A ground-state bootstrap for a spin-½ chain with XXZ, ZXX and XX terms

Each site n ∈ ℤ has a spin ½, with Pauli matrices Xₙ, Yₙ, Zₙ, and

H = Σₙ [XₙXₙ₊₁Zₙ₊₂ + ZₙXₙ₊₁Xₙ₊₂ − 1.5 XₙXₙ₊₁].

Without a trial state, bound ⟨XₙXₙ₊₁⟩ and the energy per site, e, in every translation-invariant ground state.

Bounds are rounded outwards (lower ones down, upper ones up). Widths and percentages come from the printed bounds.

A ground state is stationary and no local operator A can lower its energy, so ⟨[H, A]⟩ = 0 and ⟨A†[H, A]⟩ ≥ 0. Here

[H, Xₙ] = 2i(Xₙ₋₂Xₙ₋₁Yₙ + YₙXₙ₊₁Xₙ₊₂),
[H, Yₙ] = 2i(−1.5Xₙ₋₁Zₙ − 1.5ZₙXₙ₊₁ − Xₙ₋₂Xₙ₋₁Xₙ + Zₙ₋₂Xₙ₋₁Zₙ + Xₙ₋₁ZₙZₙ₊₁ + Zₙ₋₁ZₙXₙ₊₁ − XₙXₙ₊₁Xₙ₊₂ + ZₙXₙ₊₁Zₙ₊₂),
[H, Zₙ] = 2i(1.5Xₙ₋₁Yₙ + 1.5YₙXₙ₊₁ − Zₙ₋₂Xₙ₋₁Yₙ − Xₙ₋₁YₙZₙ₊₁ − Zₙ₋₁YₙXₙ₊₁ − YₙXₙ₊₁Zₙ₊₂).

A semidefinite program over locally translation-invariant density matrices on four spins gives only ⟨XₙXₙ₊₁⟩ ≥ −1. Each line adds one equation, or the real part of one inequality, rescaled and with its strings translated to the origin. It was picked for its gain and brevity, from up to 12 violated ones tried at that step. Its value at the previous optimum and the program's new bound follow. Any last steps that gained almost nothing are left out.
- A = Y₂ + 2iX₁Z₂: ⟨8Z₁ + 15X₁X₂ − 6X₁X₃ − 15X₁X₂Z₃ − 7Z₁X₂X₃ + 4X₁X₃Z₄⟩ ≥ 6 (was −21.00), and now ⟨XₙXₙ₊₁⟩ ≥ −0.586.
- A = Y₁X₂: ⟨3Z₁ − 2Z₁Z₂ + 2X₁X₃ − 2Z₁Z₃ + 3X₁Z₂X₃ + 2X₁X₂X₃X₄ − 2Y₁Y₂X₃X₄ − 2Z₁X₂Z₃X₄⟩ = 0 (was 1.27), and now ⟨XₙXₙ₊₁⟩ ≥ −0.545.

Starting afresh from ⟨XₙXₙ₊₁⟩ ≤ 1:
- A = 3X₁ − iY₁: ⟨3X₁X₂ + 4X₁X₂Z₃ + 4Z₁X₂X₃⟩ ≤ 0 (was 3.00), and now ⟨XₙXₙ₊₁⟩ ≤ 0.884.
- A = X₁Y₂: ⟨3Z₁ − 2Z₁Z₂ + 2X₁X₃ − 2Z₁Z₃ + 3X₁Z₂X₃ + 2X₁X₂X₃X₄ − 2X₁X₂Y₃Y₄ − 2X₁Z₂X₃Z₄⟩ = 0 (was 1.37), and now ⟨XₙXₙ₊₁⟩ ≤ 0.865.
- A = X₁X₂ + Y₁Y₂ + Z₁Z₂: ⟨3X₁X₂ − 3X₁X₃ − 3X₁X₂Z₃ + 2X₁Z₂X₃ − 3Z₁X₂X₃ + X₁X₂Z₄ + Z₁X₂X₄ + X₁X₃Z₄ + Z₁X₃X₄⟩ ≥ 0 (was −0.12), and now ⟨XₙXₙ₊₁⟩ ≤ 0.862.

Starting afresh from e ≤ 2.062:
- A = 2Z₂ − iX₁Y₂: ⟨8Z₁ + 15X₁X₂ − 6X₁X₃ − 12X₁X₂Z₃ − 10Z₁X₂X₃ + 4X₁X₃Z₄⟩ ≥ 6 (was −30.41), and now e ≤ 0.179.
- A = Y₁ − Y₂: ⟨6X₁X₂ + 3Z₁Z₂ − 6X₁X₂Z₃ + 4X₁Z₂X₃ − 6Z₁X₂X₃ − 4Z₁Z₂Z₃⟩ ≥ 0 (was −3.53), and now e ≤ 0.117.
- A = X₁X₂ + 3Y₁Y₂: ⟨27X₁X₂ − 20X₁X₂Z₃ − 20Z₁X₂X₃ + 6X₁X₂Z₄ + 6Z₁X₃X₄⟩ ≥ 0 (was −4.93), and now e ≤ 0.071.

The state may be averaged over complex conjugation and over the Pauli strings that commute with H, which settles many equations. With the remaining ones that fit the window (for single strings A within it), and the inequalities of all A on k adjacent spins, the bounds are as follows. Widths are those of e, relative to the estimate |e| ≈ 1.98206 from the trial state below.

spins | k | equations | ⟨XₙXₙ₊₁⟩ | e | width / |e| | time
3 | 1 | 0 | −0.709 to 0.906 | −2.369 to 0.001 | 120% | 0.06 s
4 | 2 | 2 | −0.480 to 0.848 | −2.062 to 0.001 | 104% | 0.1 s
5 | 3 | 10 | 0.124 to 0.824 | −1.988 to −1.080 | 46% | 0.7 s
6 | 3 | 46 | 0.224 to 0.817 | −1.9835 to −1.197 | 40% | 7 s

A matrix-product state of bond dimension 32 has ⟨XₙXₙ₊₁⟩ = 0.8143 and proves e ≤ −1.98206. On six spins:

conditions | ⟨XₙXₙ₊₁⟩
equations only | −0.819 to 0.819
equations, k = 1 | −0.418 to 0.819
equations, k = 2 | −0.338 to 0.819
equations, k = 3 | 0.224 to 0.817
e ≤ −1.98206 only | 0.790 to 0.830
equations, k = 3, e ≤ −1.98206 | 0.8085 to 0.8146

The interval from commutators, of width 0.593, is 15 times wider than the one from the trial energy, of width 0.040. On six spins positivity alone gives e ≥ −1.9835, and commutators add nothing to these digits. Without a trial state, the best bounds are 0.224 ≤ ⟨XₙXₙ₊₁⟩ ≤ 0.817 and −1.9835 ≤ e ≤ −1.197. They come from the first table's row for six spins. The programs' certificates are not printed.